Spin-3/2 Ising model on the spinel cation lattice, with J₁, J₂, h and D

The infinite spinel cation lattice has sites (1,1,−3), (3,−1,−1) of type A and (0,0,0), (2,2,0), (2,0,2), (0,2,2) of type B, repeated with periods (4,4,0), (4,0,4) and (0,4,4), with metric R² = x² + y² + z². Each site has a doubled spin S = ±1 or ±3, and H = Σ J SᵢSⱼ + Σ D Sᵢ² − Σ h Sᵢ, counting each pair once, with couplings labelled by symmetry class.

class | R² | example | pairs per site
1 | 8 | (0,0,0) to (2,2,0), B–B | 2
2 | 11 | (−3,1,1) to (0,0,0), A–B | 4

Bound the ground-state energy per site, E₀, for (J₁, J₂, h, D) = (−12, −3, 1, 2), (10, −3, 99, 7), (10, 3, 18, 16) and (6, 1, 2, 3).

With spatial averages M = ⟨S⟩, Q = ⟨S²⟩ and C = ⟨SᵢSⱼ⟩, the energy per site is E = 2J₁C₁ + 4J₂C₂ − (1/3)hM_A − (2/3)hM_B + (1/3)DQ_A + (2/3)DQ_B. An inequality that holds in every state of a small cluster can be averaged over all the cluster's symmetry images. That makes it a linear constraint on these moments in any configuration, periodic or not. Below, a, b, c, … are the values on a cluster's sites, in order, and brackets give the classes of their pairs. Each step adds a constraint that the last optimum violates, and minimizes E again. The steps were picked from a wider search, with the final certificate known.

For (−12, −3, 1, 2), E = −(1/3)M_A − (2/3)M_B + (2/3)Q_A + (4/3)Q_B − 24C₁ − 12C₂. Term by term, E ≥ −325 at the moments (M_A, M_B, Q_A, Q_B, C₁, C₂) = (3, 3, 1, 1, 9, 9).
On the site a (0,0,0) [type B], ⟨(a−2)²⟩ = 4 − 4M_B + Q_B ≥ 1, as the sum is odd, so L₁ = 3 − 4M_B + Q_B ≥ 0. It was −8 at the last optimum; now linear programming gives E ≥ −971/3 at (3, 1, 1, 1, 9, 9).
On (−3,1,1) [type A], (a−2)² ≥ 1 gives L₂ = 3 − 4M_A + Q_A ≥ 0. It was −8; now E ≥ −323 at (1, 1, 1, 1, 9, 9).
On (0,0,0), (−3,1,1) [types BA; in class 2], (b−a−1)² ≥ 1 gives L₃ = −2M_A + 2M_B + Q_A + Q_B − 2C₂ ≥ 0. It was −16; now E ≥ −949/3 at (−3, 1, 9, 1, 9, 9).
On the sites of L₃, (b−a+1)² ≥ 1 gives L₄ = 2M_A − 2M_B + Q_A + Q_B − 2C₂ ≥ 0. It was −16; now E ≥ −309 at (3, 3, 9, 9, 9, 9).
The certificate is E + 309 = (3/4)L₃ + (7/12)L₄ + (3 − M_B) + (2/3)(9 − Q_A) + 24(9 − C₁) + (28/3)(9 − C₂), in which no term is negative. From above, a search of periodic cells suggests S = +3 everywhere. Per cell SᵢSⱼ sums to 108 over 12 and 216 over 24 pairs, which matches the optimum, so E₀ = −309.
Relative to the ordering energy (a uniformly random configuration’s energy minus this one’s), 10 + 309 = 319, the gap went 5.0%, 4.6%, 4.4%, 2.3%, 0, and dropping one constraint reopens it to 2.6% (L₃) or 2.3% (L₄). For general couplings the multipliers are (h + 4D)/12 on L₃, (4D − h)/12 on L₄, h on (3 − M_B), D/3 on (9 − Q_A), −2J₁ on (9 − C₁) and (−12J₂ − 4D)/3 on (9 − C₂). Varying h alone, the proof holds for 0 ≤ h ≤ 8.

For (10, −3, 99, 7), E = −33M_A − 66M_B + (7/3)Q_A + (14/3)Q_B + 20C₁ − 12C₂. With L₁ to L₄, E ≥ −522 at (3, 3, 9, 9, −9, 9).
On (0,0,0), (2,2,0) [types BB; in class 1], (a+b−3)² ≥ 1 gives L₅ = 4 − 6M_B + Q_B + C₁ ≥ 0. It was −14; now E ≥ −340 at (3, 2/3, 9, 9, −9, 20/3).
On the sites of L₃, (2b−a−4)² ≥ 1 gives L₆ = 15 − 16M_A + 8M_B + 4Q_A + Q_B − 4C₂ ≥ 0. It was −28/3; now E ≥ −971/3 at (20/9, 2/3, 9, 9, −9, 67/9).
On the sites of L₅, (a+b−1)² ≥ 1 gives L₇ = −2M_B + Q_B + C₁ ≥ 0. It was −4/3; now E ≥ −312 at (7/3, 1, 9, 9, −7, 23/3).
On the triangle a (0,0,0), b (−3,1,1), c (0,2,2) [types BAB; ac in class 1; ab, bc in 2], −ab + ac − bc ≥ −9 in all 4³ states, so L₈ = 9 + C₁ − 2C₂ ≥ 0. It was −40/3; now E ≥ −254 at (3, 1, 9, 9, −7, 1).
On the regular tetrahedron a (0,0,0), b (2,2,0), c (2,0,2), d (0,2,2) [types BBBB; all pairs in class 1], ⟨(a+b+c+d−7)²⟩ = 49 − 56M_B + 4Q_B + 12C₁ ≥ 1, so L₉ = 12 − 14M_B + Q_B + 3C₁ ≥ 0. It was −14; now E ≥ −190 at (3, 3, 9, 9, 7, 8).
On the sites of L₉, ⟨(a+b+c+d−9)²⟩ = 81 − 72M_B + 4Q_B + 12C₁ ≥ 1, so L₁₀ = 20 − 18M_B + Q_B + 3C₁ ≥ 0. It was −4; now E ≥ −568/3 at (3, 2, 9, 29/5, 17/5, 31/5).
The certificate is E + 568/3 = (7/3)L₂ + 6L₈ + (9/2)L₉ + (1/6)L₁₀ + (71/3)(3 − M_A). Take S = −1 where x − y − z ≡ 4 mod 8; otherwise S = +3 (6-site cell). Per cell SᵢSⱼ sums to 36 over 12 and 144 over 24 pairs, and the moments are (3, 2, 9, 7, 3, 6), so E₀ = −568/3.
Relative to the ordering energy, 35 + 568/3 = 673/3, the gap went 148%, 67%, 60%, 55%, 29%, 0.30%, 0, and dropping one constraint reopens it to 1.5% (L₂), 18% (L₈), 15% (L₉) or 0.30% (L₁₀).

For (10, 3, 18, 16), E = −6M_A − 12M_B + (16/3)Q_A + (32/3)Q_B + 20C₁ + 12C₂. With L₁ to L₁₀, E ≥ −662/3 at (1, −3, 1, 3, −9, −9).
On the sites of L₃, (a+b−1)² ≥ 1 gives L₁₁ = −2M_A − 2M_B + Q_A + Q_B + 2C₂ ≥ 0. It was −10; now E ≥ −186 at (−3, −3, 3, 3, −9, −9).
On the sites of L₅, (a+b+1)² ≥ 1 gives L₁₂ = 2M_B + Q_B + C₁ ≥ 0. It was −12; now E ≥ −728/5 at (−3, −3/10, 12/5, 9, −42/5, −9).
On the sites of L₃, (a+b+1)² ≥ 1 gives L₁₃ = 2M_A + 2M_B + Q_A + Q_B + 2C₂ ≥ 0. It was −66/5; now E ≥ −651/5 at (3/10, −3/10, 9, 9, −42/5, −9).
On (0,0,0), (2,2,0), (2,0,2) [types BBB; all pairs in class 1], (a+b+c)² ≥ 1 gives L₁₄ = −1 + 3Q_B + 6C₁ ≥ 0. It was −122/5; now E ≥ −1136/21 at (−4/7, 4/7, 9, 9, −13/3, −9).
On the tetrahedron a (3,−1,−1), b (0,0,0), c (2,2,0), d (2,0,2) [types ABBB; bc, bd, cd in 1; ab, ac, ad in 2], ⟨(a+b+c+d−1)²⟩ = 1 − 2M_A − 6M_B + Q_A + 3Q_B + 6C₁ + 6C₂ ≥ 1, so L₁₅ = −2M_A − 6M_B + Q_A + 3Q_B + 6C₁ + 6C₂ ≥ 0. It was −324/7; now E ≥ 10/3 at (1, 1/3, 1, 1, −1/3, 1/3).
The certificate is E − 10/3 = (5/18)L₂ + (2/3)L₁₁ + (14/9)L₁₄ + (16/9)L₁₅ + (47/18)(−1 + Q_A). Take S = −1 where z ≡ 2 mod 4; otherwise S = +1 (6-site cell). Per cell SᵢSⱼ sums to −4 over 12 and 0 over 24 pairs, and the moments are (1, 0, 1, 1, −1/3, 0), so E₀ = 10/3.
Relative to the ordering energy, 80 − 10/3 = 230/3, the gap went 292%, 247%, 194%, 174%, 75%, 0, and dropping one constraint reopens it to 0.13% (L₂), 21% (L₁₄) or 75% (L₁₅). Dropping just L₁₁ costs nothing.

For (6, 1, 2, 3), E = −(2/3)M_A − (4/3)M_B + Q_A + 2Q_B + 12C₁ + 4C₂. With L₁ to L₁₅, E ≥ −365/9 at (0, −7/3, 1, 9, −13/3, −8/3).
On the sites of L₉, ⟨(a+b+c+d+1)²⟩ = 1 + 8M_B + 4Q_B + 12C₁ ≥ 1, so L₁₆ = 2M_B + Q_B + 3C₁ ≥ 0. It was −26/3; now E ≥ −83/3 at (−3, 3/4, 1, 9, −7/2, −17/12).
On the sites of L₉, ⟨(a+b+c+d−1)²⟩ = 1 − 8M_B + 4Q_B + 12C₁ ≥ 1, so L₁₇ = −2M_B + Q_B + 3C₁ ≥ 0. It was −3; now E ≥ −76/3 at (−5/2, 0, 1, 9, −3, −5/2).
On the sites of L₁₅, ⟨(3a+2b+2c+2d−2)²⟩ = 4 − 12M_A − 24M_B + 9Q_A + 12Q_B + 24C₁ + 36C₂ ≥ 1, so L₁₈ = 1 − 4M_A − 8M_B + 3Q_A + 4Q_B + 8C₁ + 12C₂ ≥ 0. It was −4; now E ≥ −73/3 at (−3, 0, 7/3, 9, −3, −8/3).
On the sites of L₁₅, 3a² + 4ab + 4ac + 4ad + 2bc + 2bd + 2cd ≥ −27 in all 4⁴ states, so L₁₉ = 9 + Q_A + 2C₁ + 4C₂ ≥ 0. It was −16/3; now E ≥ −65/3 at (1, 0, 1, 9, −3, −1).
The certificate is E + 65/3 = (29/18)L₁₆ + (29/18)L₁₇ + (1/6)L₁₈ + (1/2)L₁₉ + (17/9)(9 − Q_B). Take S = −1 at (3,3,−5), (1,1,−3), (3,−1,−1), (1,−3,1), (1,13,1), (−1,−1,3); S = +1 at (3,7,−1), (1,5,1), (5,9,1), (3,−5,3), (3,3,3), (1,1,5); S = −3 at (2,0,−6), (−2,0,−2), (6,0,−2), (0,6,−2), (0,−8,0), (−2,−2,0), (8,0,0), (2,2,0), (4,4,0), (2,10,0), (0,−6,2), (4,−2,2), (−6,0,2), (0,2,2), (−2,4,2), (4,0,4), (0,−2,6), (0,0,8); otherwise S = +3, with periods (4,4,8), (−4,8,4), (8,8,−8) (54-site cell). Per cell SᵢSⱼ sums to −324 over 108 and −288 over 216 pairs, and the moments are (1, 0, 11/3, 9, −3, −4/3), so −65/3 ≤ E₀ ≤ −61/3. The gap, (1/6)·4 + (1/2)·(4/3) = 4/3, comes from L₁₈ = 4 and L₁₉ = 4/3. The search did not close it.
Relative to the ordering energy, 15 + 61/3 = 106/3, the gap went 57%, 21%, 14%, 11%, 3.8%, and dropping one constraint widens it to 38% (L₁₆), 17% (L₁₇), 4.7% (L₁₈) or 11% (L₁₉). The simpler choice of S = −1 at (3,−1,−1), (5,1,1); S = +1 at (1,5,1), (−1,−1,3), (3,3,3), (1,1,5); S = −3 at (2,0,−6), (−2,−2,0), (0,0,0), (−6,0,2), (0,2,2), (0,0,8); otherwise S = +3, with periods (4,0,4), (0,8,0), (−4,4,8) (18-site cell) has moments (1/3, 0, 1, 9, −3, −2/3), so the certificate's nonzero terms are L₁₈ = 20/3 and L₁₉ = 4/3, and it lies (1/6)·(20/3) + (1/2)·(4/3) = 16/9 above the lower bound.

The searches whose results were kept took 2 s.